A Landau-level droplet of ten spin-polarized fermions at L = 84 with inverse-square repulsion: bounds from smaller clusters

Ten spin-polarized fermions in the plane are restricted to one Landau level, with orbitals of angular momentum 0, 1, 2, … and total angular momentum L = 84, which leaves 14,663 states. A pair of relative angular momentum m (odd) has the energy V_m = 1/m, which is 1/r² in the lowest level, scaled. Bound the least interaction energy E.

Bounds are rounded outwards (lower ones down, upper ones up), the certificate's constant down, and the first term of each S(x) up. Gaps come from the printed numbers.

The energy is Σ V_m n_m, where n_m ≥ 0 is the mean number of pairs with that m, so conditions on the n_m bound it from below. The m of the 45 pairs sum to 10/2 times the part of L that isn't in the centre of mass, so Σ m n_m ≤ 10·84/2 = 420, a mean m ≤ 28/3. The optimum, on the convex hull of V_m, is n₉ = 37.5 and n₁₁ = 7.5, with V₉ = 1/9 and V₁₁ = 1/11, so E ≥ 37.5·(1/9) + 7.5·(1/11) → 4.84.

The guiding-centre structure factor at wave number √x is a mean square. Averaged over directions, that says S(x) = 5 exp(x/2) + Σ n_m L_m(x) ≥ 0, with Laguerre's L_m. With the first term rounded up, that optimum has S(0.4) ≈ 6.11 + 37.5·(−0.492) + 7.5·(−0.445) ≈ −15.7. Imposing it at 19 points up to x = 5 gives 8.42, at n₃ ≈ 17.85, n₅ ≈ 3.33, n₁₁ ≈ 15.98, n₂₁ ≈ 3.15 and n₂₃ ≈ 4.69 (rounded afterwards). The rounded certificate is V_m ≥ 0.4341 − 0.0194 m + 0.378 L_m(0.4) + 0.0163 L_m(1) + 0.0588 L_m(1.2) for m = 1, 3, …, 83, so E ≥ 45·0.4341 − 0.0194·420 − 0.378·6.11 − 0.0163·8.25 − 0.0588·9.12 ≥ 8.40. The unrounded certificate, which isn't printed, proves the stronger 8.42.

Clusters give another bound. Let e_k(M) be the least energy of k particles with angular momentum M. Any k of the ten have the same energy per pair as the whole, and a mean internal M ≤ 84(k − 1)/9, so the lower convex hull of e_k over all M ≤ 84 bounds that energy. Only M near the mean are listed, but the hull also takes in the others, bounded by diagonalization or by the hull for k − 1.
k = 3, mean M ≤ 56/3: for M = 14 to 23, e₃ ≥ 0.5452, 0.4305, 0.4305, 0.4269, 0.3541, 0.3541, 0.3525, 0.3007, 0.3007, 0.2997. The hull rests on M = 18 and 21, so E ≥ (45/3)·[(7/9)·0.3541 + (2/9)·0.3007] ≥ 5.13.
k = 4, mean M ≤ 28: for M = 23 to 33, e₄ ≥ 1.026, 1.0003, 0.9858, 0.8515, 0.8515, 0.836, 0.8281, 0.7266, 0.7266, 0.7149, 0.7078. The hull rests on M = 26 and 30, so E ≥ (45/6)·[(1/2)·0.8515 + (1/2)·0.7266] ≥ 5.91.

From above, the best single configuration, in the orbitals 0, 1, 6, 8, 9, 10, 11, 12, 13, 14, has n₁, n₃, …, n₁₅ ≈ 5.87, 6.70, 6.65, 5.35, 4.02, 2.59, 2.11, 2.44 and, from all its unrounded n_m, E ≤ 11.67. Diagonalization gives 4.09, 8.96, 6.30, 4.61, 3.79, 3.26, 2.93, 2.61 and E ≤ 10.53.
bound | largest matrix | E ≥ | gap/10.53 | time
pairs | 1 | 4.84 | 54% | –
pairs and S(x) | 1 | 8.42 | 20% | 0.1 s
k = 3 | 44 | 5.13 | 51% | 10 ms
k = 4 | 378 | 5.91 | 44% | 0.1 s

For L = 81 to 86, the best of these methods, rerun at each L, put E in [8.71, 10.98], [8.61, 10.83], [8.51, 10.55], [8.42, 10.53], [8.32, 10.20], [8.22, 10.20].